Density-matrix bounds for the isocyanomethyl anion (H₂CNC⁻) along its umbrella motion at C1, (6e, 5o)

The model geometry is Cs, with these bond lengths in Å: C1–N 1.38; C2–N 1.18; C1–H1, C1–H2 1.09. Angles: C1–N–C2 180°, H1–C1–N 112°, H1–C1–H2 112°. The three bonds of C1 make equal angles θ with a plane through it, and are tilted rigidly, at fixed azimuths, to θ = 0°, 10°, 15°, 20°, 25°, 30° and 40°. At each point H is the Coulomb Hamiltonian of 6 electrons in the 5 natural orbitals of a ¹A′ CASSCF/cc-pVDZ solution, with 8 inner orbitals (7 a′, 1 a″) kept full. This finite model is defined by its integrals in double precision, and its lower bounds say nothing about the continuum.

Orbitals at 15° (Cs labels; main atomic weights):
1 (a′): on C2; C2 2s 61%, C2 2p 33%
2 (a″): π(C2–N); N 2p 64%, C2 2p 35%
3 (a′): π(C2–N); N 2p 52%, C2 2p 44%
4 (a′): π*(C2–N); C2 2p 55%, N 2p 38%
5 (a″): π*(C2–N); C2 2p 64%, N 2p 34%

E(θ) is H's lowest singlet eigenvalue, in millihartree (mEh) from −131.245 hartree. The correlation energy will mean its depth below the restricted Hartree–Fock solution of H that is reached from Φ, the closed-shell determinant of these orbitals with most weight in that state. How do the lower bounds hold up along this path, and do MP2 or coupled cluster fall below them?

Energy bounds are rounded outwards (lower ones down, upper ones up), and MP2, CCSD and CCSD(T) energies towards E. The bounds' gaps, and the percentages that follow, come from the printed numbers.

⟨H⟩ is linear in the one- and two-electron density matrices (the moments), so its minimum under conditions that every state obeys is a lower bound, here certified in interval arithmetic. The minimizing moments are called the optimum. With annihilators a, occupations n = a†a and their total N, ⟨B†B⟩ ≥ 0 for any linear combination B of monomials aa (D), a†a† (Q) or a†a (G). For aaa (T1) or a†aa (T2), the three-electron terms cancel in ⟨B†B + BB†⟩ ≥ 0. The moments are spin-invariant, and obey the sum rules ⟨X(N − 6)⟩ = ⟨XS_z⟩ = 0 for X = 1 or a†a.

Full CI gives the trial state Ψ (¹A′), which is numerically exact, so the gaps below are the lower bounds' own slack.
θ | natural occupations | weight of Φ | correlation energy | E ≤
0° | 1.99 1.95 1.94 0.06 0.06 | 0.94 | 76.4 | −68.861
10° | 1.99 1.95 1.94 0.06 0.06 | 0.94 | 77.2 | −73.761
15° | 1.99 1.95 1.94 0.06 0.06 | 0.94 | 77.9 | −77.963
20° | 1.99 1.95 1.94 0.06 0.06 | 0.94 | 78.6 | −80.691
25° | 1.99 1.95 1.94 0.06 0.06 | 0.94 | 79.3 | −79.498
30° | 1.99 1.94 1.94 0.06 0.06 | 0.94 | 79.8 | −71.821
40° | 1.99 1.94 1.94 0.06 0.06 | 0.94 | 80.4 | −26.426

Lower bounds, with each gap as a share of the correlation energy:
θ | DQ | DQG | DQG+T1 | DQG+T1+T2
0° | −261.0 (251%) | −72.09 (4.2%) | −70.91 (2.7%) | −69.484 (0.82%)
10° | −267.1 (250%) | −77.03 (4.2%) | −75.84 (2.7%) | −74.397 (0.82%)
15° | −272.6 (250%) | −81.27 (4.2%) | −80.06 (2.7%) | −78.612 (0.83%)
20° | −276.7 (249%) | −84.03 (4.2%) | −82.81 (2.7%) | −81.354 (0.84%)
25° | −276.9 (249%) | −82.86 (4.2%) | −81.64 (2.7%) | −80.173 (0.85%)
30° | −270.5 (249%) | −75.19 (4.2%) | −73.98 (2.7%) | −72.506 (0.86%)
40° | −227 (249%) | −29.76 (4.1%) | −28.59 (2.7%) | −27.118 (0.86%)
mean seconds | 0.01 | 0.02 | 0.04 | 0.1

Next is the DQG optimum, uncertified. An eigenvalue is the least value of a condition's mean square over B with coefficients of norm 1 (– if above −10⁻⁵).
θ | DQG gap | largest difference from Ψ's occupations | T1 eigenvalue | T2 eigenvalue | gap closed by T1
0° | 3.229 | 0.0070 | −0.0065 | −0.0089 | 37%
10° | 3.269 | 0.0070 | −0.0065 | −0.0090 | 36%
15° | 3.307 | 0.0070 | −0.0066 | −0.0091 | 37%
20° | 3.339 | 0.0070 | −0.0066 | −0.0091 | 37%
25° | 3.362 | 0.0069 | −0.0066 | −0.0091 | 36%
30° | 3.369 | 0.0069 | −0.0066 | −0.0091 | 36%
40° | 3.334 | 0.0067 | −0.0065 | −0.0089 | 35%

At 15°, Ψ has the leading weights |22200⟩ 0.942, |21111⟩ 0.022, |22020⟩ 0.015 (digits are occupations of that point's natural orbitals, in order). The DQG optimum violates T2, for example on orbitals 2, 3 [π(C2–N)] and 4, 5 [π*(C2–N)]. Take B₁ = a†₂↓a₃↓a₃↑ and B₂ = a†₅↓a₄↑a₃↓ (braces are anticommutators).
rounded mean of | Ψ | DQG
{B₁†, B₁} = (1−n₂↓)n₃↑n₃↓ + n₂↓(1−n₃↑)(1−n₃↓) = n₂↓ − n₂↓n₃↑ − n₂↓n₃↓ + n₃↑n₃↓ | 0.0305 | 0.0338
{B₂†, B₂} = n₃↓n₄↑(1−n₅↓) + (1−n₃↓)(1−n₄↑)n₅↓ | 0.0093 | 0.0051
{B₁†, B₂} = −[n₃↓ + (1−n₃↓)]a†₃↑a†₅↓a₄↑a₂↓ = −a†₃↑a†₅↓a₄↑a₂↓ | −0.0142 | −0.0162
In the last column the cross term's size exceeds the Cauchy–Schwarz limit √(0.0338×0.0051) = 0.0131. For B = B₁ + 2B₂, ⟨B†B + BB†⟩ = 0.0338 + 4×0.0051 − 4×0.0162 = −0.0106, against 0.0109 in Ψ. Alone, this 2×2 block gives E ≥ −81.16, closing 3.3% of the gap.

That optimum also violates T1, for example on orbitals 1 [on C2], 3 [π(C2–N)] and 4 [π*(C2–N)]. Take B₁ = a₄↑a₁↓a₁↑ and B₂ = a₄↑a₃↓a₃↑.
rounded mean of | Ψ | DQG
{B₁†, B₁} = n₁↑n₁↓n₄↑ + (1−n₁↑)(1−n₁↓)(1−n₄↑) = 1 − n₁↑ − n₁↓ − n₄↑ + n₁↑n₁↓ + n₁↑n₄↑ + n₁↓n₄↑ | 0.0307 | 0.0280
{B₂†, B₂} = n₃↑n₃↓n₄↑ + (1−n₃↑)(1−n₃↓)(1−n₄↑) | 0.0026 | 0.0005
{B₁†, B₂} = [n₄↑ + (1−n₄↑)]a†₁↑a†₁↓a₃↓a₃↑ = a†₁↑a†₁↓a₃↓a₃↑ | 0.0065 | 0.0077
In the last column the cross term's size exceeds the Cauchy–Schwarz limit √(0.0280×0.0005) = 0.0037. For B = B₁ − 3B₂, ⟨B†B + BB†⟩ = 0.0280 + 9×0.0005 − 6×0.0077 = −0.0137, against 0.0151 in Ψ. Alone, this 2×2 block gives E ≥ −81.22, closing 1.5% of the gap.

At 30°, where the DQG gap is largest in mEh, Ψ has the leading weights |22200⟩ 0.941, |21111⟩ 0.022, |22002⟩ 0.016. The DQG optimum violates T2, for example on orbitals 2, 3 [π(C2–N)] and 4, 5 [π*(C2–N)]. Take B₁ = a†₂↓a₃↓a₃↑ and B₂ = a†₄↓a₅↑a₃↓.
rounded mean of | Ψ | DQG
{B₁†, B₁} = (1−n₂↓)n₃↑n₃↓ + n₂↓(1−n₃↑)(1−n₃↓) = n₂↓ − n₂↓n₃↑ − n₂↓n₃↓ + n₃↑n₃↓ | 0.0312 | 0.0345
{B₂†, B₂} = n₃↓(1−n₄↓)n₅↑ + (1−n₃↓)n₄↓(1−n₅↑) | 0.0096 | 0.0053
{B₁†, B₂} = −[n₃↓ + (1−n₃↓)]a†₃↑a†₄↓a₅↑a₂↓ = −a†₃↑a†₄↓a₅↑a₂↓ | −0.0144 | −0.0164
In the last column the cross term's size exceeds the Cauchy–Schwarz limit √(0.0345×0.0053) = 0.0135. For B = B₁ + 2B₂, ⟨B†B + BB†⟩ = 0.0345 + 4×0.0053 − 4×0.0164 = −0.0099, against 0.0120 in Ψ. Alone, this 2×2 block gives E ≥ −75.09, closing 3.0% of the gap.

That optimum also violates T1, for example on orbitals 1 [on C2], 3 [π(C2–N)] and 5 [π*(C2–N)]. Take B₁ = a₅↑a₁↓a₁↑ and B₂ = a₅↑a₃↓a₃↑.
rounded mean of | Ψ | DQG
{B₁†, B₁} = n₁↑n₁↓n₅↑ + (1−n₁↑)(1−n₁↓)(1−n₅↑) = 1 − n₁↑ − n₁↓ − n₅↑ + n₁↑n₁↓ + n₁↑n₅↑ + n₁↓n₅↑ | 0.0307 | 0.0280
{B₂†, B₂} = n₃↑n₃↓n₅↑ + (1−n₃↑)(1−n₃↓)(1−n₅↑) | 0.0028 | 0.0008
{B₁†, B₂} = [n₅↑ + (1−n₅↑)]a†₁↑a†₁↓a₃↓a₃↑ = a†₁↑a†₁↓a₃↓a₃↑ | 0.0067 | 0.0080
In the last column the cross term's size exceeds the Cauchy–Schwarz limit √(0.0280×0.0008) = 0.0047. For B = B₁ − 3B₂, ⟨B†B + BB†⟩ = 0.0280 + 9×0.0008 − 6×0.0080 = −0.0128, against 0.0157 in Ψ. Alone, this 2×2 block gives E ≥ −75.15, closing 1.2% of the gap.

At 40°, Ψ has the leading weights |22200⟩ 0.940, |21111⟩ 0.022, |22002⟩ 0.016. The DQG optimum violates T2, for example on orbitals 2, 3 [π(C2–N)] and 4, 5 [π*(C2–N)]. Take B₁ = a†₂↓a₃↓a₃↑ and B₂ = a†₄↓a₅↑a₃↓.
rounded mean of | Ψ | DQG
{B₁†, B₁} = (1−n₂↓)n₃↑n₃↓ + n₂↓(1−n₃↑)(1−n₃↓) = n₂↓ − n₂↓n₃↑ − n₂↓n₃↓ + n₃↑n₃↓ | 0.0316 | 0.0349
{B₂†, B₂} = n₃↓(1−n₄↓)n₅↑ + (1−n₃↓)n₄↓(1−n₅↑) | 0.0096 | 0.0054
{B₁†, B₂} = −[n₃↓ + (1−n₃↓)]a†₃↑a†₄↓a₅↑a₂↓ = −a†₃↑a†₄↓a₅↑a₂↓ | 0.0145 | 0.0165
In the last column the cross term's size exceeds the Cauchy–Schwarz limit √(0.0349×0.0054) = 0.0137. For B = B₁ − 2B₂, ⟨B†B + BB†⟩ = 0.0349 + 4×0.0054 − 4×0.0165 = −0.0095, against 0.0120 in Ψ. Alone, this 2×2 block, the better of two tried, gives E ≥ −29.68, closing 2.4% of the gap.

MP2, CCSD (iterated from the CISD amplitudes) and CCSD(T) are floating-point values for the same H, on the restricted Hartree–Fock solution that Φ relaxes to.
θ | HOMO–LUMO gap (hartree) | MP2 | CCSD | CCSD(T)
0° | 0.76 | −55.3 | −67.44 | −68.18
10° | 0.76 | −60.3 | −72.33 | −73.07
15° | 0.77 | −64.6 | −76.53 | −77.27
20° | 0.77 | −67.4 | −79.25 | −79.99
25° | 0.78 | −66.3 | −78.06 | −78.78
30° | 0.78 | −58.7 | −70.40 | −71.10
40° | 0.79 | −13.4 | −25.07 | −25.69
All the values shown lie above the upper bounds, and so above E.

One point's lower bound and another's upper bound enclose E(0°) − E(20°), which the trial energies put at 11.83.
conditions | at least | at most | width over that
DQG | −72.09 − (−80.691) = 8.601 | −68.861 − (−84.03) = 15.169 | 56%
DQG+T1 | −70.91 − (−80.691) = 9.781 | −68.861 − (−82.81) = 13.949 | 35%
DQG+T1+T2 | −69.484 − (−80.691) = 11.207 | −68.861 − (−81.354) = 12.493 | 11%
DQG+T1+T2 proves that 20° is the lowest of these points in this orbital space, whereas DQG+T1 cannot rule out 25°.